Three lower bounds compared for a linear-plus-quadratic potential in three dimensions

(a) A particle in three dimensions has H = −∇² + V with V = r²/5 + r (ħ²/2m = 1). E₀ is its lowest energy. Bound E₀ by a solvable potential, by a factorization and by Temple's inequality.
(b) E₀ is its lowest energy with angular momentum ℓ = 1. The rest is as in (a).

Bounds are rounded outwards (lower ones down, upper ones up), and energy variances are rounded up. Gaps, percentages and ratios of misses come from the rounded numbers as printed.

(a) The ground state has no node, so work among radial states. Here ∇²ψ = ψ″ + 2ψ′/r, with weight r².

The Coulomb potential V₀ = −2/r has levels eₙ = −1/(n + 1)². Since
  r(V − V₀ − 63/20) = r³/5 + r² − 63r/20 + 2 = (r − 7/6)²(r/5 + 22/15) + 1/270 ≥ 0
min–max gives E₀ ≥ −1 + 63/20 = 43/20.

For real W(r), integrating ‖ψ′ + Wψ‖² by parts gives H = A†A + U, with A = d/dr + W and U = V + div W − W², where div W = W′ + 2W/r (it is enough to treat ψ that vanish near r = 0). As A†A ≥ 0, E₀ ≥ inf U, and a number lies under U if the difference can be written with no negative term. With W = br + a, U = (1/5 − b²)r² + (1 − 2ab)r + 3b − a² + 2a/r, and inf U is largest near a = 0.399 and b = 0.447. For W = 5r/12 + 5/12,
  div W = 5/4 + 5/(6r) and W² = 25r²/144 + 25r/72 + 25/144
  U = 19r²/720 + 47r/72 + 155/144 + 5/(6r)
  r(U − 31/12) = 19r³/720 + 47r²/72 − 217r/144 + 5/6 = (r − 1)²(19r/720 + 1/30) + (121/180)(r − 12/11)² ≥ 0
so E₀ ≥ 31/12 > 2.58.

Let E₁ be the next level in this sector. The Coulomb potential V₀ = −4/r has levels eₙ = −4/(n + 1)². Since
  r(V − V₀ − 23/5) = r³/5 + r² − 23r/5 + 4 = (r − 3/2)²(r/5 + 3/5) + (r − 13/8)² + 3/320 ≥ 0
min–max gives E₁ ≥ −1 + 23/5 = 18/5. If E₁ ≥ ρ, then (H − E₀)(H − ρ) ≥ 0, so a state of mean energy η < ρ and variance σ² gives Temple's bounds η − σ²/(ρ − η) ≤ E₀ ≤ η.

For ψ = (1 + 3r/2)φ with φ = e^(−3r/2), (H − 3)ψ = (3r³/10 + 17r²/10 − 55r/8 + 15/4)φ. Averaging over the normalized φ², ⟨rⁿ⁺¹⟩/⟨rⁿ⟩ = (n + 3)/3, so ⟨r⟩ = 1, ⟨r²⟩ = 4/3, ⟨r³⟩ = 20/9, ⟨r⁴⟩ = 40/9, ⟨r⁵⟩ = 280/27 and ⟨r⁶⟩ = 2240/81. Then
  ‖ψ‖² = ⟨9r²/4 + 3r + 1⟩ = 3 + 3 + 1 = 7
  (ψ, (H − 3)ψ) = ⟨9r⁴/20 + 57r³/20 − 689r²/80 − 5r/4 + 15/4⟩ = 2 + 19/3 − 689/60 − 5/4 + 15/4 = −13/20
  ‖(H − 3)ψ‖² = ⟨9r⁶/100 + 51r⁵/50 − 247r⁴/200 − 169r³/8 + 3841r²/64 − 825r/16 + 225/16⟩ = 112/45 + 476/45 − 247/45 − 845/18 + 3841/48 − 825/16 + 225/16 = 757/240
so η = 3 + (−13/20)/7 = 407/140 and σ² = (757/240)/7 − (13/140)² < 0.442. Thus E₀ ≥ 407/140 − 0.442/(18/5 − 407/140) > 2.26.

So 2.58 ≤ E₀ ≤ 2.91, a gap of 12% of the zero-point energy. Numerically (uncertified) E₀ ≈ 2.823. On the same scale the lower bounds 2.15, 2.58 and 2.26 miss it by 24%, 8.6% and 20%, and the upper by 3.1%. Here the factorization comes 0.563/0.243 ≈ 2.3 times closer than Temple's inequality.

(b) Writing ψ = rYf(r), with Y a spherical harmonic, makes f a radial function in 5 dimensions, with ∇²f = f″ + 4f′/r and weight r⁴.

The isotonic potential V₀ = 25r²/144 − 14/(9r²) has levels eₙ = (5/12)(4n + 11/3). Since
  r²(V − V₀ − 35/16) = 19r⁴/720 + r³ − 35r²/16 + 14/9 = r(r − 3/2)²(19r/720 + 259/240) + (317/320)(r − 5/4)² + 31r/640 + 71/9216 ≥ 0
min–max gives E₀ ≥ 55/36 + 35/16 = 535/144.

For real W(r), integrating ‖f′ + Wf‖² by parts gives H = A†A + U, with A = d/dr + W and U = V + div W − W², where div W = W′ + 4W/r (it is enough to treat f that vanish near r = 0). With W = br + a, U = (1/5 − b²)r² + (1 − 2ab)r + 5b − a² + 4a/r, and inf U is largest near a = 0.434 and b = 0.447. For W = 7r/16 + 7/16,
  div W = 35/16 + 7/(4r) and W² = 49r²/256 + 49r/128 + 49/256
  U = 11r²/1280 + 79r/128 + 511/256 + 7/(4r)
  r(U − 49/12) = 11r³/1280 + 79r²/128 − 1603r/768 + 7/4 = (r − 5/3)²(11r/1280 + 83/132) + (3/176)(r − 4/9)² ≥ 0
so E₀ ≥ 49/12 > 4.083.

The isotonic potential V₀ = 49r²/256 − 95/(64r²) has levels eₙ = (7/16)(4n + 15/4). Since
  r²(V − V₀ − 21/10) = 11r⁴/1280 + r³ − 21r²/10 + 95/64 = r(r − 4/3)²(11r/1280 + 491/480) + (49/80)(r − 3/2)² + 41r/2160 + 17/160 ≥ 0
min–max gives E₁ ≥ 217/64 + 21/10 = 1757/320 > 65/12.

For f = (1 + 5r)φ with φ = e^(−2r), (H − 4)f = (r³ + 26r²/5 − 39r + 52 − 12/r)φ. Averaging over the normalized φ², ⟨rⁿ⁺¹⟩/⟨rⁿ⟩ = (n + 5)/4, so ⟨1/r²⟩ = 4/3, ⟨1/r⟩ = 1, ⟨r⟩ = 5/4, ⟨r²⟩ = 15/8, ⟨r³⟩ = 105/32, ⟨r⁴⟩ = 105/16, ⟨r⁵⟩ = 945/64 and ⟨r⁶⟩ = 4725/128. Then
  ‖f‖² = ⟨25r² + 10r + 1⟩ = 375/8 + 25/2 + 1 = 483/8
  (f, (H − 4)f) = ⟨5r⁴ + 27r³ − 949r²/5 + 221r − 8 − 12/r⟩ = 525/16 + 2835/32 − 2847/8 + 1105/4 − 8 − 12 = 697/32
  ‖(H − 4)f‖² = ⟨r⁶ + 52r⁵/5 − 1274r⁴/25 − 1508r³/5 + 10189r²/5 − 20904r/5 + 3640 − 1248/r + 144/r²⟩ = 4725/128 + 2457/16 − 13377/40 − 7917/8 + 30567/8 − 5226 + 3640 − 1248 + 192 = 28993/640
so η = 4 + (697/32)/(483/8) = 8425/1932 and σ² = (28993/640)/(483/8) − (697/1932)² < 0.621. Thus E₀ ≥ 8425/1932 − 0.621/(65/12 − 8425/1932) > 3.772.

So 4.083 ≤ E₀ ≤ 4.361, a gap of 6.5% of the height above the bottom of the well. Numerically (uncertified) E₀ ≈ 4.2565. On the same scale the lower bounds 3.715, 4.083 and 3.772 miss it by 13%, 4.1% and 11%, and the upper by 2.5%. Here the factorization comes 0.4845/0.1735 ≈ 2.8 times closer than Temple's inequality.